Free energy of the spin-½ Heisenberg ferromagnet on the quartz net at T = 5

The infinite quartz net has sites A, B and C in each cell (x,y,z). The bonds are A–B, A–B(−1,0,0), A–C(−1,0,−1), A–C(0,−1,−1), B–C, B–C(0,−1,0) and their translates, where a bare letter means cell 0. Each site has Pauli matrices σ = (X, Y, Z), and H is the sum of −σᵢ·σⱼ over bonds. Bound f = −T ln tr e^(−H/T) per site.

Bounds are rounded outwards (lower ones down, upper ones up). Gaps and their scale Δ come from the printed numbers, and Δ is rounded up.

Cover the lattice with copies of a tile of N sites. The product of their Gibbs states gives Nf ≤ −T ln tr e^(−H_tile/T) + ⟨cut bonds⟩ (Gibbs–Bogoliubov). For a lower bound, put bonds related by H's symmetries in one class, and divide each coupling in the tile by the share of its class that the tiles keep. H is then the mean of that tiling's symmetric images, and as f is concave in H, Nf is at least the scaled tile's free energy.

The tile 1 = A, 2 = B, 3 = C has these levels.
total spin 1/2: 0, 4
total spin 3/2: −2
The trace is 4e^(2/5) + 2 + 2e^(−4/5) ≈ 8.866, and the cut bonds average zero, so f ≤ −3.6370. Scaling 1–2, 2–3 by 3 makes the trace 4e^(6/5) + 2 + 2e^(−12/5) ≈ 15.462, so f ≥ −4.5640.

The tile 1 = C(0,0,−1), 2 = B, 3 = C, 4 = A(1,0,0), 5 = A(0,1,0), 6 = B(0,1,0), repeated by (1,0,0), (0,2,0) and (0,1,1), has these levels.
total spin 0: 4 − 2√13, 2 (×2), 6, 4 + 2√13
total spin 1: 1 − √17 (×2), −2, 4 − 2√5, 4 (×2), 1 + √17 (×2), 4 + 2√5
total spin 2: −4 (×2), 0 (×2), 2
total spin 3: −6
The trace is 7e^(6/5) + 10e^(4/5) + e^(0.64) + 6e^(0.62) + 3e^(2/5) + … ≈ 86.875, so f ≤ −3.7203. Scaling 2–3, 1–4, 2–4, 1–5, 3–6, 5–6 by 2 makes the trace 7e^(12/5) + 10e^(8/5) + e^(1.28) + 6e^(1.25) + 3e^(4/5) + … ≈ 176.865, so f ≥ −4.3129.

These are the bounds from the most compact tiles found, with times that leave out that search.
N | bonds kept | f ≥ | f ≤ | time
3 | 2 of 6 | −4.5640 | −3.6370 | 0.02 s
6 | 6 of 12 | −4.3129 | −3.7203 | 0.02 s
9 | 10 of 18 | −4.2476 | −3.7471 | 0.05 s
12 | 14 of 24 | −4.2169 | −3.7601 | 2 s

Now order the sites by z, then y, then x, then letter. Give each a shield, a few earlier sites, and let h be its bonds to earlier sites. By strong subadditivity, f is at least the mean over sites of ⟨h⟩ − T[S(site and shield) − S(shield)]. Each term alone is at least −T ln λmax(R), where R is e^(−h/T) traced over the site.
A has the earlier neighbours B(−1,0,0), C(−1,0,−1), C(0,−1,−1), and R has eigenvalues 2.107 (×4), 2.554 (×4). Its shield then grows by C(0,−1,0), C(0,0,−1), C(1,−1,−1).
B has the earlier neighbours A, C(0,−1,0), and R has eigenvalues 2.000, 2.289 (×3). Its shield then grows by C(0,0,−1), C(1,−1,−1), C(1,−1,0), C(1,0,−1).
C has the earlier neighbour B, and R = 2.107. Its shield then grows by C(1,−1,0), C(0,1,−1), C(−1,1,−1), C(0,0,−1), C(1,0,−1).
So −(5/3) ln(2.554 × 2.289 × 2.107) gives f ≥ −4.19. The Markov entropy decomposition instead minimizes that mean over density matrices that agree wherever their images under H's symmetries overlap, with shields grown to k sites. Its gap to the best tiling's f ≤ −3.7601 is given relative to Δ = 0.514, the most that the best lower bound lets f lie below −T ln 2.
k | unknown averages | f ≥ | gap/Δ | time
1 | 8 | −4.1648 | 79% | 0.3 s
2 | 9 | −4.0988 | 66% | 0.2 s
3 | 20 | −4.0415 | 55% | 0.3 s
4 | 70 | −4.0004 | 47% | 0.7 s
5 | 255 | −3.9867 | 44% | 3 s
6 | 1017 | −3.9796 | 43% | 20 s

These are some uncertified averages in the density matrices that attain those bounds, with a dash where none of them holds the sites.
average | k = 1 | k = 2 | k = 6
⟨XX⟩ on A, B | 0.209 | 0.193 | 0.157
⟨ZZ⟩ on B(−1,0,0), C(−1,0,−1) | 0.333 | 0.316 | 0.038
⟨ZZ⟩ on B(−1,0,0), C(0,−1,−1) | 0.333 | 0.217 | 0.038
⟨ZZ⟩ on C(−1,0,−1), C(0,−1,−1) | 0.333 | 0.120 | 0.037
⟨ZZ⟩ on B, C(1,−1,0) | – | 0.267 | 0.028

For comparison, the high-temperature series −T ln 2 − 3T⁻¹ + 2T⁻² + (13/2)T⁻³ is no bound. It is set beside the bounds on f here.
T | k = 5 ≥ | tiles ≤ | series
20 | −14.009 | −13.947 | −14.007
10 | −7.212 | −7.093 | −7.205
5 | −3.987 | −3.760 | −3.934
5/2 | −2.634 | −2.216 | −2.197
5/4 | −2.213 | −1.559 | 1.342